Density-matrix conditions for a 12-site piece of the triangular lattice in the extended Hubbard model

The sites, with one orbital each, lie on a triangular grid:

   1       2   3   4
 5   6   7       8   9
          10  11  12

The 17 nearest-neighbour bonds are 2–3–4, 5–6–7, 8–9, 10–11–12, 1–5, 1–6, 2–7, 3–8, 4–8, 4–9, 7–10, 8–11, 8–12 and 9–12. The Hamiltonian is H = −t Σ hᵢⱼ + U Σ nᵢ↑nᵢ↓ + V Σ (nᵢ − 1)(nⱼ − 1), where hᵢⱼ = Σσ (c†ᵢσ cⱼσ + h.c.) hops along a bond. Here t = 1, U = 8 and V = 2 on the bonds, so energies are in units of t.

We bound E₀, the lowest energy of this finite lattice model with 12 electrons and any spin, by minimizing ⟨H⟩ under conditions that every two-electron density matrix obeys. The dual solutions are verified in interval arithmetic.

Bounds are rounded outwards (lower ones down, upper ones up, after a tiny safety margin that can shift even round values). Gaps, gains and their percentages come from the printed numbers.

The one-electron levels are −3.298, −2.286, −1.460, −1.414, −0.165, 0, 0.773, 1, 1.414, 1.523, 1.669 and 2.243, so 12 free electrons close a shell below a gap of 0.773. The best determinant found, with Sᶻ = 1, gives E₀ ≤ −4.453 and a Lanczos vector of spin 1 over 853,776 determinants gives E₀ ≤ −5.501, a correlation energy of 1.048.

Averaged over spin rotations and the four permutations of the sites that preserve H, the one- and two-electron density matrices have 2169 distinct entries, which fix ⟨H⟩ and are tied by ⟨Σnᵢ⟩ = 12 and ⟨c†c(Σnᵢ − 12)⟩ = 0. Condition D asks for ⟨A†A⟩ ≥ 0 for every combination A of products cc, which gives blocks of 78 singlet and 66 triplet pairs. Alone, it lets all 66 electron pairs take the ground state of two electrons with the one-body terms divided by 11, after the products of charges are expanded. That energy is at least −1.7276 for a singlet and −1.7274 for a triplet, so E₀ ≥ 34 + 66×(−1.7276) = −80.0216. This puts 6.15 electrons in one orbital.

Q does the same for c†c†, and G for c†c less a constant, with 144 charge and 144 spin operators. T1 and T2 ask for ⟨A†A + AA†⟩ ≥ 0 with A made of ccc or of c†cc, in which three-electron terms cancel. Here their terms lie on at most two sites or on one of the 25 connected triples. Symmetry splits the blocks further.

conditions | largest block | seconds | E₀ ≥ | gap/correlation energy
DQ | 43 | 2.6 | −34.001 | 2719%
DG | 74 | 7.2 | −6.963 | 140%
DQG | 74 | 8.4 | −6.800 | 124%
DQG + T1 | 91 | 14 | −6.406 | 86%
DQG + T2 terms within a bond | 74 | 10 | −6.714 | 116%
DQG + T2 terms on any two sites | 206 | 16 | −6.378 | 84%
DQG + T1 + T2 | 281 | 29 | −6.044 | 52%

The optima found violate the missing conditions by these lowest eigenvalues, for A with a unit vector of coefficients over distinct products of spin orbitals.

optimum | Q (singlet, triplet) | G (charge, spin) | T1 (spin ½, 3/2) | T2 (spin ½, 3/2)
D | −5.0, −5.0 | −30, −31 | −5.0, −2.0 | −22, −22
DQ | imposed | −2.4, −1.5 | −0.50, −0.50 | −2.4, −1.5
DG | −0.094, −0.029 | imposed | −0.088, −0.052 | −0.15, −0.079
DQG | imposed | imposed | −0.071, −0.069 | −0.11, −0.077
DQG + T1 | imposed | imposed | imposed | −0.044, −0.054

A most violated T2 operator at the DQG optimum has 2%, 77% and 21% of its weight on one, two and three sites. Of the 0.756 that T1 and T2 gain together, T1 alone brings 52% and T2 within bonds 11%. Taking one block out of DQG lowers its unrounded bound by 27.201 for G's charge block, 0.592 for G's spin block, 0.178 for D's singlets, 0.152 for Q's singlets, 0.003 for Q's triplets and 0.002 for D's triplets. Some of the uncertified optimal moments compare with the symmetry-averaged trial state's as follows.

moment | DQ | DQG | all five | trial state
⟨n₁⟩ | 1.000 | 0.995 | 0.991 | 0.982
⟨n₂⟩ | 1.000 | 1.007 | 1.007 | 1.003
⟨n₃⟩ | 1.000 | 1.011 | 1.001 | 0.991
⟨n₄⟩ | 1.000 | 1.000 | 0.997 | 1.002
⟨n₆⟩ | 1.000 | 0.999 | 1.007 | 1.028
⟨n₁↑n₁↓⟩ | 0.000 | 0.048 | 0.046 | 0.045
⟨n₂↑n₂↓⟩ | 0.000 | 0.062 | 0.067 | 0.055
⟨n₃↑n₃↓⟩ | 0.000 | 0.077 | 0.079 | 0.069
⟨n₄↑n₄↓⟩ | 0.000 | 0.059 | 0.064 | 0.058
⟨n₆↑n₆↓⟩ | 0.000 | 0.059 | 0.069 | 0.066
⟨h₁₅⟩ | 0.000 | 0.798 | 0.816 | 1.107
⟨h₁₆⟩ | 0.000 | 0.588 | 0.485 | 0.306
⟨h₂₃⟩ | 0.000 | 0.821 | 0.858 | 0.749
⟨h₂₇⟩ | 0.000 | 0.767 | 0.729 | 0.659
⟨h₃₄⟩ | 0.000 | 0.604 | 0.573 | 0.553
⟨S₁·S₅⟩ | 0.000 | −0.406 | −0.397 | −0.651
⟨S₁·S₆⟩ | 0.000 | −0.217 | −0.126 | −0.002
⟨S₂·S₃⟩ | 0.000 | −0.374 | −0.387 | −0.357
⟨S₂·S₇⟩ | 0.000 | −0.326 | −0.284 | −0.288
natural occupation 5 | 1.000 | 1.347 | 1.327 | 1.375
natural occupation 6 | 1.000 | 1.141 | 1.079 | 1.000
natural occupation 7 | 1.000 | 0.712 | 0.805 | 0.970
natural occupation 8 | 1.000 | 0.596 | 0.583 | 0.569

As the electron number N varies, the first three rungs give these lower bounds.

N | best determinant | trial spin | E₀ ≤ | DQ | DG | DQG | last gap/correlation energy
8 | −8.436 | 0 | −10.770 | −20.722 | −11.716 | −11.700 | 40%
9 | −8.499 | 1/2 | −10.882 | −24.628 | −12.318 | −12.298 | 59%
10 | −8.134 | 0 | −10.134 | −28.136 | −11.749 | −11.703 | 78%
11 | −6.601 | 1/2 | −8.139 | −31.136 | −10.061 | −9.995 | 121%
12 | −4.453 | 1 | −5.501 | −34.001 | −6.963 | −6.800 | 124%
13 | 2.018 | 1/2 | 0.408 | −23.636 | −2.323 | −1.598 | 125%
14 | 8.555 | 1 | 7.098 | −12.783 | 3.603 | 5.208 | 130%